Young-diagram inequalities for an SU(3) strip with two sites, one triangle and one square per cell

For each n ∈ ℤ, the sites aₙ and bₙ have three states (colours), P swaps two sites, and

H = Σₙ [P(aₙ, bₙ) + 2 [P(aₙ, aₙ₊₁) + P(bₙ, bₙ₊₂)] + P(aₙ, aₙ₊₂)].

Bound the ground-state energy per cell, e, in exact rationals.

Bounds are rounded outwards (lower ones down, upper ones up). The gap and percentages come from the printed bounds.

Averaged over n, let x = ⟨P(aₙ, bₙ)⟩, y = ⟨P(aₙ, aₙ₊₁)⟩, z = ⟨P(aₙ, aₙ₊₂)⟩ and u = ⟨P(bₙ, bₙ₊₂)⟩, so that e = x + 2y + z + 2u. A block here is two groups of sites, with one coupling inside each and one between them. The sum P(A) of all swaps in a group equals Σ(column − row) over the boxes of its Young diagram, which has at most three rows and is written by row lengths. The swaps across are P(A; B) = P(A ∪ B) − P(A) − P(B), and α⊗β → γ gives the diagrams of A, B and A ∪ B. A block's lowest level is a linear inequality on the means, and a linear program combines these.

Single bonds give x ≥ −1, y ≥ −1, z ≥ −1 and u ≥ −1, so e ≥ −1 − 2 − 1 − 2 = −6. Such blocks of three gain nothing in x, y, z and u alone.

Blocks of up to four sites:
- P(b₁, a₃, b₅; b₃) is least for [21]⊗[1] → [211], at −2 − 0 = −2, so x + 2u ≥ −2 (the last optimum had −3).
- P(a₁, a₄; a₂, a₃) is least for [11]⊗[2] → [211], at −2 + 1 − 1 = −2, tied with [2]⊗[11] → [211] and [2]⊗[2] → [22], so y + z ≥ −1 (was −2).
- 2P(a₁, a₃; a₂) − P(a₁, a₃) is least for [11]⊗[1] → [111], at 2(−3 + 1) − (−1) = −3, tied with [2]⊗[1] → [21], so 4y − z ≥ −3.
Then e = (x + 2u) + (6/5)(y + z) + (1/5)(4y − z) ≥ −2 − 6/5 − 3/5 = −19/5 = −3.8. An optimal point is x = −2/5, y = −4/5, z = −1/5, u = −4/5. Such blocks of five or six gain nothing in x, y, z and u alone.

All two-group blocks of up to six among nine consecutive sites (ordered a₁, b₁, a₂, …), with 13 unknowns, stay at −19/5.

From above, take products of antisymmetrized blocks. A swap is −1 inside one, and between blocks its mean is the chance of equal colours. Periods of 1, 2, 3 and 4 cells were searched.
- Single sites, repeated every three cells: give colour 1 to a₁, b₃, colour 2 to b₁, a₂ and colour 3 to b₂, a₃. Then x = 0, y = 0, z = 0 and u = 0, so e ≤ 0.
- Pairs, repeated every three cells: antisymmetrize b₁b₃ in colours {1, 2} and a₂a₃ in colours {1, 2}; give colour 3 to a₁, b₂. Then x = (2×0 + 1/2)/3 = 1/6, y = (2×0 − 1)/3 = −1/3, z = (2×0 + 1/2)/3 = 1/6 and u = (−1 + 2×0)/3 = −1/3, so e ≤ −1.
- Up to three sites, repeated every three cells: antisymmetrize a₁a₂a₃ in a singlet and b₁b₃b₅ in a singlet. Then x = 1/3, y = (−2×1 + 1/3)/3 = −5/9, z = (−1 + 2×1/3)/3 = −1/9 and u = (−2×1 + 1/3)/3 = −5/9, so e ≤ −2.

Numerically, weighted clusters of 9 sites certify e ≥ −3.494 (1 s), and a matrix-product state of bond dimension 32 certifies e ≤ −2.387 (3 s). The gap between the rational bounds −19/5 and −2 is 1.80, about 41% of the best upper bound's depth below the infinite-temperature energy of 2.

The matrix-product state has x = 0.035, y = −0.629, z = 0.002 and u = −0.582 (uncertified).

With coupling J on the y and u bonds, e = x + Jy + z + Ju. Other blocks then matter too:
- P(a₁, b₃; b₁, a₃) is least for [11]⊗[2] → [211], at −2 + 1 − 1 = −2, tied with [2]⊗[11] → [211] and [2]⊗[2] → [22], so 2x + z + u ≥ −2.
- P(a₁, b₃, a₅; a₃) is least for [21]⊗[1] → [211], at −2 − 0 = −2, so x + 2z ≥ −2.
- P(a₁, a₂, b₃, a₅; a₃) is least for [22]⊗[1] → [221], at −2 − 0 = −2, tied with [31]⊗[1] → [311], so x + y + 2z ≥ −2.
- P(a₁, a₂, b₃, a₄, a₅; a₃) is least for [32]⊗[1] → [321], at 0 − 2 = −2, tied with [41]⊗[1] → [411], so x + 2y + 2z ≥ −2.

J | optimal x, y, z, u | e ≥
0 to 1/3 | −1, 0, −1/2, 1/2 | −3/2 + (1/2)J
1/3 to 1 | 0, 0, −1, −1 | −1 − J
1 to 4 | 0, −4/5, −1/5, −1 | −1/5 − (9/5)J